Proving the ground-state spin of a seven-site piece of the triangular lattice as the repulsion varies

The sites, with one orbital each, lie on a triangular grid:

 1   2       3
   4   5   6
     7

The nine nearest-neighbour bonds are 1–2, 4–5–6, 1–4, 2–4, 2–5, 3–6, 4–7 and 5–7. The Hamiltonian is H = −t Σ hᵢⱼ + U Σ nᵢ↑nᵢ↓, where hᵢⱼ = Σσ (c†ᵢσ cⱼσ + h.c.) hops along a bond. Here t = −1, so energies are in units of |t|.

E(S) is the finite model's lowest energy with four electrons and total spin S. Which spin is lowest at each point of 1 ≤ U ≤ 4?

Lower bounds are rounded down, intervals where the spin is proved are rounded inwards, and those that contain a crossing outwards. Percentages come from the printed intervals.

The one-electron levels are −1.943, −1.479, −1, −0.353, 0.536, 1.215 and 3.025, so four free electrons close a shell below a gap of 0.479. Values on a grid prove nothing in between, but each E is a minimum of functions linear in U, and so is concave. It therefore lies above the chord through any two lower bounds, between their points, and below the straight line ⟨H(U)⟩ of any one trial state, whose slope is that state's number of doubly occupied sites. The lower bounds below come from verified Cholesky factorizations (the numbers of multiplets are 196 for S = 0 and 210 for S = 1; 0.1 s in all), and the lines from the lowest state at each point, rounded upwards.

U | E(0) ≥ | line above E(0) | E(1) ≥ | line above E(1) | other spins ≥
1 | −6.1952 | −6.7438 + 0.5488U | −5.9971 | −6.3105 + 0.3135U | −4.7756
2 | −5.7354 | −6.4853 + 0.375U | −5.7302 | −6.1797 + 0.2249U | −4.7756
2.05 | −5.7169 | −6.4681 + 0.3665U | −5.7190 | −6.1721 + 0.2211U | −4.7756
3 | −5.4599 | −6.0061 + 0.1821U | −5.5389 | −6.0236 + 0.1617U | −4.7756
4 | −5.3147 | −5.7894 + 0.1187U | −5.4003 | −5.8736 + 0.1184U | −4.7756

The lines above E(1) from U = 3 and 4 meet at U ≈ 3.4642, at a height of −5.4634. The nearest rival chord, under E(0), is at −5.3925 there and clears both ends too, so S = 1 on that whole interval. Between U = 2 and 2.05, the chord under E(1) minus the line −6.4853 + 0.375U above E(0) goes from 0.0051 to −0.00245, which gives S = 0 from 2 up to 2.033. Between U = 2.05 and 2, the chord under E(0) minus the line −6.1721 + 0.2211U above E(1) goes from 0.001945 to −0.0055, which gives S = 1 from 2.05 down to 2.037. The points were chosen one at a time, each near the middle of a long stretch that was still open. Using every interval's chords and the lines from its two ends, they decide this much:

point added | proved | share of the range left open
1 and 4 | S = 0 on (1, 1.56); S = 1 on (3.52, 4) | 65%
3 | S = 0 on (1, 1.61); S = 1 on (2.62, 4) | 34%
2 | S = 0 on (1, 2.02); S = 1 on (2.11, 4) | 3.0%
2.05 | S = 0 on (1, 2.034); S = 1 on (2.037, 4) | 0.10%

The singlet and the triplet cross somewhere in 2.034 ≤ U ≤ 2.037. At U = 2.05 their lines' slopes are 0.3665 and 0.2211, so raising U favours the triplet.